Deep tunnelling of CD₃ in 1-bromopropane

The CD₃ group of 1-bromopropane (SMILES CCCBr), with the dihedral Br–C–C–C near 180°, turns about its C–C bond. In cm⁻¹, on 2π-periodic functions,

H = −3.51 d²/dφ² + V, V = 1029(1 − cos 3φ)/2 + 3(1 − cos 6φ)/2.

V was fitted to MP2/def2-TZVP energies along a relaxed scan, and F = 3.51 comes from the reduced moment of inertia; the rounded numbers define H.

The ground state, of energy E₀, has period 2π/3. The lowest level whose state gains a phase exp(2πi/3) over that angle lies higher by δ. Bound δ without subtracting two energies. All claims are about this model, not about experiment.

Bounds on E₀, δ and the integrals M and R are rounded outwards (lower ones down, upper ones up), but the tabulated q± and ψ± to the nearest. Ratios, percentages and bounds on δ come from the printed numbers.

Put θ = 3φ, let ψ be the ground state, and write M = ∫ψ² dθ and R = ∫ψ⁻² dθ over one period. Write the other state as fψ, with f(θ + 2π) = exp(2πi/3)f(θ). Then δ = min 31.59∫ψ²|f′|²/∫ψ²|f|². Over any period f changes by √3|f|, so by Cauchy–Schwarz 3|f|² ≤ R∫ψ²|f′|², and δ ≥ 94.77/(MR). Since 4·3 < 1029, V rises all the way from θ = 0 to π, and ψ falls. Now try f = 1 + (exp(2πi/3) − 1)t, with t(θ) = R⁻¹∫₀^θ ψ⁻². It has |f|² = 1 − 3t(1 − t), and ψ²t ≤ θ/R up to π, so ∫ψ²|f|² ≥ M − 3π²/R and δ ≤ 94.77/(MR − 3π²).

A rough E₀ is enough. With c = cos θ, exp(2.74c) has local energy 280.3349 − 427.9434c + 234.1651c² ≥ 84.8, which is Barta's lower bound. The state cos^10(θ/2) has ⟨c⟩ = 10/11 and energy 31.59·10²/76 + 1029/22 + 3·21/(11·12) ≈ 41.57 + 46.77 + 0.48. So 84.8 ≤ E₀ ≤ 88.9.

Start at the barrier top with ψ = 1, ψ′ = 0, and follow ψ″ = qψ, q = (V − E₀)/31.59, into the well. By Sturm's comparison a larger q makes ψ larger. On 6 steps of 30°, use q₊ = (max V − 84.8)/31.59 or q₋ = (min V − 88.9)/31.59, with values of ψ± at each step's end:

θ | V | q₋ | q₊ | ψ₋ | ψ₊
180° to 150° | 1029.0 to 960.8 | 27.60 | 29.89 | 7.86 | 8.78
150° to 120° | 960.8 to 774.0 | 21.69 | 27.73 | 95.3 | 141
120° to 90° | 774.0 to 517.5 | 13.57 | 21.82 | 741 | 1720
90° to 60° | 517.5 to 259.5 | 5.400 | 13.70 | 3180 | 13500
60° to 30° | 259.5 to 69.7 | −0.6084 | 5.530 | 6830 | 58600
30° to 0° | 69.7 to 0.0 | −2.814 | −0.4786 | held | 128000

The first entries are cosh(5.254π/6) and cosh(5.467π/6). ψ₋ is held constant from the step on which it would turn down, since the true ψ keeps rising. Integrating exactly, M ≤ 2∫ψ₊² ≤ 1.11×10¹⁰ and R ≤ 2∫ψ₋⁻² ≤ 0.381, which already proves δ ≥ 2.24×10⁻⁸ cm⁻¹. The table refines the steps, and its starred rows use 88.585 ≤ E₀ ≤ 88.586, from 13 plane waves and a Schur complement.

steps | M | R | δ | upper/lower | time
6 | [8.09×10⁷, 1.11×10¹⁰] | [0.365, 0.381] | [2.24×10⁻⁸, 3.21×10⁻⁶] | 140 | 1 ms
20 | [5.29×10⁸, 2.44×10⁹] | [0.3662, 0.3689] | [1.05×10⁻⁷, 4.90×10⁻⁷] | 4.7 | 2 ms
100 | [9.49×10⁸, 1.40×10⁹] | [0.3665, 0.3677] | [1.84×10⁻⁷, 2.73×10⁻⁷] | 1.48 | 9 ms
500 | [1.06×10⁹, 1.25×10⁹] | [0.36663, 0.36750] | [2.06×10⁻⁷, 2.44×10⁻⁷] | 1.18 | 40 ms
2500 | [1.08×10⁹, 1.23×10⁹] | [0.36665, 0.36748] | [2.09×10⁻⁷, 2.40×10⁻⁷] | 1.15 | 200 ms
2500* | [1.097×10⁹, 1.111×10⁹] | [0.367400, 0.367413] | [2.321×10⁻⁷, 2.352×10⁻⁷] | 1.013 | 200 ms
20000* | [1.1030×10⁹, 1.1047×10⁹] | [0.3674052, 0.3674070] | [2.3349×10⁻⁷, 2.3386×10⁻⁷] | 1.0016 | 1.4 s

At 2500 steps the rough E₀ accounts for 91% of ln(upper/lower). In the end E₀ is known to 0.001 cm⁻¹ and δ to 3.7×10⁻¹⁰, or 0.16% of itself; subtraction would need both levels to 12 digits (uncertified, it gives 2.3368×10⁻⁷). Half a tunnelling period of the CD₃ group in 1-bromopropane is about 7.1×10⁻⁵ s. Mathieu's deep-well formula 189.54·√(2/π)·s^(3/4)·exp(−4√s), with s = 1029/31.59 ≈ 32.5736 and the term 3(1 − cos 6φ)/2 ignored, gives 2.51×10⁻⁷, or 1.07 times the lower bound.

Gaps and ratios use the printed bounds unless stated. Intermediate decimals and uncertified values are each rounded from full precision. The final bounds are the row with 20000 steps, and the worked staircase is the first row.